Bounds on the spin states of a linear bridge between two t₂g⁴ ions

The cluster has eight orbitals and 12 electrons, with model parameters in eV:
- ion A: orbitals xz, yz and xy at ε = −13, with yz raised by 1; U = 6, J = 1
- ligand L: orbitals x and y at ε = 0; no interaction
- ion B: orbitals xz, yz and xy at ε = −13, with yz raised by 1; U = 6, J = 1
Each atom has Σ εᵢnᵢ + U Σ nᵢ↑nᵢ↓, plus Kanamori's (U − 5J/2)nᵢnⱼ − 2J Sᵢ·Sⱼ + J(c†ᵢ↑c†ᵢ↓cⱼ↓cⱼ↑ + h.c.) for each pair of its orbitals. The hopping −t Σσ (c†ᵢσ cⱼσ + h.c.) has t = 0.7 for A(xz)–L(x), A(yz)–L(y), B(xz)–L(x) and B(yz)–L(y).

E(S) is this finite model's lowest energy with total spin S, measured from −56 eV, the rounded minimum without hopping. Which spin is lowest, and how much of the Hilbert space does a proof need?

Bounds are rounded outwards (lower ones down, upper ones up, after a tiny safety margin that can shift even round values). Unless stated otherwise, differences and percentages come from the printed numbers, and those marked ≤ are rounded up.

Write n(s) for an atom with n electrons and spin s. The atomic multiplets used below are
- A: 4(1) at −28; 5(1/2) at −24 and −23; 6(0) at −16
- L: 0 for any filling
- B: 3(1/2) at −26.414 and −26; 4(1) at −28; 4(0) at −26; 5(1/2) at −24 and −23

Sort the states of spin S into classes by the multiplet on each atom, merging classes that differ by a symmetry of the bond pattern. If a state's parts have lengths xₖ, then ⟨H⟩ ≥ Σ fₖxₖ² − 2Σ τₖₗxₖxₗ, where fₖ is class k's atomic energy and τₖₗ, for l < k, is the norm of the hopping between two classes. So this comparison matrix's lowest eigenvalue bounds E(S) from below. H also conserves the parity of the electron count in each of {A(xz), L(x), B(xz)}, {A(yz), L(y), B(yz)}, A(xy) and B(xy), so each parity sector can have its own matrix, and E(S) is at least the least of their bounds. Numerically a lowest state lies in (even, even, even, even) for S = 0, 1 and 2. There the matrix has 41 classes for S = 0, 29 classes for S = 1 and five classes for S = 2, of which the table lists the main ones.

class | A L B | f | τ to earlier rows, S = 0 | τ to earlier rows, S = 1 | τ to earlier rows, S = 2 | x² at the bound, S = 0 | true weight
1 | 4(1) 4(0) 4(1) | 0 | – | – | – | 0.903 | 0.903
2 | 4(1) 4(0) 4(0) | 2 | no such state | – | no such state | – | –
3 | 5(1/2) 3(1/2) 4(1) | 4 | 0.990 to 1 | 0.990 to 1, 0.700 to 2 | 0.990 to 1 | 0.056 | 0.056
4 | 5(1/2) 3(1/2) 4(1) | 5 | 0.990 to 1 | 0.990 to 1, 0.700 to 2 | 0.990 to 1 | 0.036 | 0.036
5 | 5(1/2) 3(1/2) 4(0) | 6 | – | 0.700 to 2 | no such state | 0.0001 | 0.00005
6 | 5(1/2) 4(0) 3(1/2) | 6 | 0.606 to 3, 0.350 to 5 | 0.606 to 3, 0.350 to 5 | no such state | 0.0006 | 0.0005
7 | 5(1/2) 4(0) 3(1/2) | 6.586 | 0.792 to 4 | 0.792 to 4 | no such state | 0.0005 | 0.0005
8 | 5(1/2) 3(1/2) 4(0) | 7 | 0.457 to 7 | 0.700 to 2, 0.457 to 7 | no such state | 0.00006 | 0.00002
9 | 5(1/2) 2(0) 5(1/2) | 8 | 1.21 to 3, 0.700 to 5 | 1.21 to 3, 0.700 to 5 | no such state | 0.001 | 0.001
10 | 5(1/2) 2(0) 5(1/2) | 9 | 0.606 to 3, 0.606 to 4, 0.350 to 5, 0.350 to 8 | 0.606 to 3, 0.606 to 4, 0.350 to 5, 0.350 to 8 | no such state | 0.0009 | 0.0008
11 | 5(1/2) 2(1) 5(1/2) | 9 | 0.350 to 3, 0.350 to 4, 0.606 to 5, 0.606 to 8 | 0.700 to 3, 0.700 to 4, 0.606 to 5, 0.606 to 8 | 0.700 to 3, 0.700 to 4 | 0.0004 | 0.0003
12 | 5(1/2) 2(0) 5(1/2) | 10 | 1.21 to 4, 0.700 to 8 | 1.21 to 4, 0.700 to 8 | no such state | 0.0006 | 0.0005
13 | 6(0) 2(0) 4(1) | 12 | no such state | 0.700 to 3, 0.700 to 4 | no such state | – | –
14 | 6(0) 2(1) 4(1) | 12 | 0.700 to 3, 0.700 to 4 | 0.700 to 3, 0.700 to 4 | 0.700 to 3, 0.700 to 4 | 0.0006 | 0.0006
the rest | … | … | … | … | … | 0.0007 | 0.0005

With their entries unrounded, the whole matrices' lowest eigenvalues are at least −0.44435, −0.50809 and −0.41840. Next, keep all states below a cut in f. Alone they give an upper bound. Keeping their coupling to the rest, whose own block is replaced by floors from its comparison matrix, gives a lower bound. For S = 0 the cuts keep 4, 10, 66, 212 and 293 of 336 states. The last row is a verified diagonalization, and the others took 1.6 s in all.

method | E(0) | E(1) | E(2)
classes by charge alone | ≥ −0.5264 | ≥ −0.5334 | ≥ −0.5017
classes by multiplet | ≥ −0.4977 | ≥ −0.7376 | ≥ −0.4577
classes by multiplet and parity | ≥ −0.4444 | ≥ −0.5081 | ≥ −0.4184
cut at 1 eV | [−0.445, 0.001] | [−0.509, 0.001] | [−0.419, 0.001]
cut at 3 eV | [−0.445, 0.001] | [−0.509, 0.001] | [−0.419, 0.001]
cut at 6 eV | [−0.4443, −0.4038] | [−0.4605, −0.4038] | [−0.4184, −0.4038]
cut at 10 eV | [−0.4434, −0.4301] | [−0.4350, −0.4241] | [−0.4184, −0.4120]
cut at 16 eV | [−0.4431, −0.4421] | [−0.4348, −0.4342] | [−0.4184, −0.4183]
all states | [−0.44300, −0.44299] | [−0.43475, −0.43474] | [−0.41840, −0.41839]

For S = 0 the multiplet bound in the sector shown misses the last row's upper end by 0.00136 eV, or 0.31% of |E(0)|, which measures the gain from hopping. Making the true state's couplings between classes all negative accounts for 43% of the unrounded slack; that part is interference around loops of classes. Finer classes needn't help: for S = 1, splitting the charge classes by multiplet lowers the bound. The ground state is a singlet, and the triplet is 8.24 to 8.26 meV higher. Given its upper bound, the rows down to the cut at 10 eV already exclude the other spins shown. Comparing the bounds by multiplet and parity with each other would wrongly favour S = 1. Successive intervals from S = 0 are in the ratio 1 : 1.98, where a Heisenberg coupling gives 1 : 2 and pure double exchange gives equal ones.

With every hopping scaled, the bound by multiplet and parity and a numerical eigenvector give these brackets.

factor | E(0) | E(1) | E(2) | width/|E(0)|
0.25 | [−0.02758, −0.02757] | [−0.02783, −0.02753] | [−0.02747, −0.02746] | ≤0.04%
0.5 | [−0.11042, −0.11039] | [−0.1145, −0.1098] | [−0.10872, −0.10871] | ≤0.03%
1.5 | [−1.017, −1.000] | [−1.293, −0.963] | [−0.89083, −0.89082] | 1.7%
2 | [−1.869, −1.787] | [−2.480, −1.677] | [−1.48518, −1.48517] | 4.6%